Two spinless fermions on a ring with a barrier

Two spinless fermions (ħ = m = 1) move in the continuum on a ring of circumference 8, with −4 ≤ x ≤ 4, in the potential v(x) = 0.2χ[−0.5, 0.5], where χ is 1 on its interval and 0 elsewhere. They have the Rydberg-dressed repulsion w(r) = 0.5/[1 + (r/2)⁶] along the chord r = (8/π)|sin(πΔx/8)|. E is the lowest level without flux. What does a flux Φ of half a quantum do?

Bounds, including those on w and one-particle levels, are rounded outwards (lower ones down, upper ones up). Tabulated gaps come from the printed numbers.

The lowest one-particle levels are:
Φ | orbital | free wavenumber | energy to first order in v | certified at least
0 | 1 | 0 | 0 + 0.025 | 0.020
0 | 2, 3 | ±(1/4)π | 0.308 + 0.025 ± 0.023 | 0.310, 0.356
0 | 4, 5 | ±(1/2)π | 1.234 + 0.025 ± 0.016 | 1.242, 1.276
½ | 1, 2 | ±(1/8)π | 0.077 + 0.025 ± 0.024 | 0.077, 0.121
½ | 3, 4 | ±(3/8)π | 0.694 + 0.025 ± 0.020 | 0.699, 0.739
Dropping w gives E ≥ 0.020 + 0.310 = 0.330, and w ≥ w(8/π) ≥ 0.095 raises that to 0.425.

A preliminary trial state gives E ≤ 0.52. Bazley's inequality w ≥ P[P(w + c)⁻¹P]⁻¹P − c holds for any projection P and shift c > 0. If P keeps the orbital products with energy under the cutoff 0.52 + c, all others stay at or above 0.52, and a finite matrix gives the bound. For the orbitals (1,2) alone, ⟨w⟩ ≈ 0.314 − 0.116 ≈ 0.198 would become 1/3.815 − 0.1 ≈ 0.162 at c = 0.1. The cutoff 0.62 keeps (1,2) and (1,3), where 1/(w + 0.1) ≈ [[3.815, 0], [0, 3.748]]. From unrounded entries and orbital energies, H becomes [[0.4935, 0], [0, 0.5435]], which gives 0.493. The final trial state's main configurations in the first eight orbitals have these uncertified weights.
orbitals | energy | in that matrix's lowest state | in the final trial state
(1,2) | 0.020 + 0.310 = 0.330 | 1.0000 | 0.9915
(2,5) | 0.310 + 1.276 = 1.586 | left out | 0.0036
(3,4) | 0.356 + 1.242 = 1.598 | left out | 0.0035
(2,3) | 0.310 + 0.356 = 0.666 | left out | 0.0013
all others | – | under 0.0005 | 0.0001

Rayleigh–Ritz gives upper bounds, and gaps are relative to w's effect, 0.188.
c | cutoff | states | lower | upper | gap | time
0.1 | 0.62 | 2 | 0.493 | 0.530 | 20% | 30 ms
1 | 1.52 | 5 | 0.517 | 0.529 | 6.4% | 30 ms
3 | 3.52 | 16 | 0.518239 | 0.518294 | 0.029% | 30 ms
10 | 10.52 | 46 | 0.5182678 | 0.5182689 | 0.00059% | 40 ms
At the fixed cutoff 3.52, c = 0.15 gives 0.517938, c = 1.5 gives 0.518197, c = 3 gives 0.518239 and c = 3.3 gives only the omitted states' 3.52 − 3.3 = 0.22. Altogether 0.5182678 ≤ E ≤ 0.5182689. Even without w, the enclosures of the orbital energies would leave a gap of 5.2×10⁻⁷.

The same method encloses the other state.
state | bound without w | main orbitals and weight | lower | upper | minus E
lowest level at Φ = ½ | 0.198 | (1,2), 99% | 0.3886896 | 0.3886909 | [−0.1295793, −0.1295769]
The flux lowers the ground state by between 0.1295769 and 0.1295793.

Other repulsions give:
w | ground state at Φ = 0 | at Φ = ½ | shift
0.05/[1 + (r/2)⁶] | [0.35104, 0.35105] | [0.21926, 0.21928] | [−0.13179, −0.13176]
0.125/[1 + (r/2)⁶] | [0.38007, 0.38008] | [0.24868, 0.24869] | [−0.13140, −0.13138]
0.25/[1 + (r/2)⁶] | [0.42735, 0.42736] | [0.29660, 0.29661] | [−0.13076, −0.13074]
0.75/[1 + (r/2)⁶] | [0.60499, 0.60500] | [0.47645, 0.47646] | [−0.12855, −0.12853]